An electron in a layer with an electric field and a Robin wall: local-energy bounds

In effective atomic units, H = −½ d²/dz² + 0.25z acts in the 1D continuum region 0 < z < 4, with ψ = 0 at z = 0 and ∂ψ/∂z = 0.25ψ at z = 4. The electric force is 0.25, towards the left wall. Bound E, the lowest level, from both sides.

Bounds, including intermediate ones, are rounded outwards (lower ones down, upper ones up); even an exact value may get a small safety margin. Gaps and shortfalls come from the printed numbers.

Since 0.25z ≥ 0, and the lowest level without it is at least −0.000001, E ≥ −0.000001000.

Put z = 4x and write ψ = f(x). On 0 < x < 1,
  Hf = [−f″ + 32x f]/32.
The boundary conditions are f(0) = 0 and f′(1) = f(1). If f > 0 inside, E lies between the extremes of the local energy e = Hf/f (Barta). For e to stay finite, f needs f″(0) = 0.

For f = a₀ + a₁x that means a₀ = 0 and a₀ = 0, so f = x = x. Then e = x, which is least at x = 0 and greatest at x = 1, so 0 ≤ E ≤ 1.

Degree 5 allows:
  f = x(3 − 8x² + 8x³ − 2x⁴) = 3x − 8x³ + 8x⁴ − 2x⁵,
  f′ = 3 − 24x² + 32x³ − 10x⁴,
  f″ = −48x + 96x² − 40x³,
  32·Hf = 48x + 40x³ − 256x⁴ + 256x⁵ − 64x⁶,
  e = (6 + 5x² − 32x³ + 32x⁴ − 8x⁵)/(12 − 32x² + 32x³ − 8x⁴).
Expand both polynomials in x^j(1 − x)^(5 − j):
j | numerator | denominator | ratio
0 | 6 | 12 | 0.500
1 | 30 | 60 | 0.500
2 | 65 | 88 | 0.739
3 | 43 | 56 | 0.768
4 | 13 | 20 | 0.650
5 | 3 | 4 | 0.750
The denominators are positive, so f has no other zero and e is a weighted mean of the ratios. Rows 0 and 3 prove 0.500 ≤ E ≤ 0.768.

The next level is Δ ≈ 0.506 higher. Polynomials fitted to flatten e about a numerical solution's energy, checked exactly, give:
degree | lower | upper | gap/Δ | seconds
3 | 0.0 | 1.0 | 2.0 | 0.002
5 | 0.627 | 0.712 | 0.17 | 0.008
7 | 0.664 | 0.678 | 0.028 | 0.01
9 | 0.67058 | 0.67126 | 0.0013 | 0.01
12 | 0.6709173 | 0.6709212 | 7.7e-6 | 0.02
15 | 0.670919218 | 0.670919232 | 2.8e-8 | 0.03

At E ≈ 0.6709 the eigenfunction's series begins x − 3.58x³ + 2.67x⁴ + 3.84x⁵, and f/3 begins x − 2.67x³ + 2.67x⁴ − 0.667x⁵. The printed f of degree 5 has ⟨z⟩ ≈ 2.484, against 2.293 for the eigenfunction (both uncertified). Its bounds are 0.53 Δ apart, while its mean energy is only 0.011 Δ above E (from unrounded values). The comparison bound falls short of the best upper bound by 1.3 Δ (potential's minimum).

The lowest level of H + gz is concave in g, with slope ⟨z⟩. Local-energy bounds put it above 0.6732108 at g = 0.001, above 0.6686242 at g = −0.001 and below 0.6709193 at g = 0. The two chords give 2.2915 ≤ ⟨z⟩ ≤ 2.2951.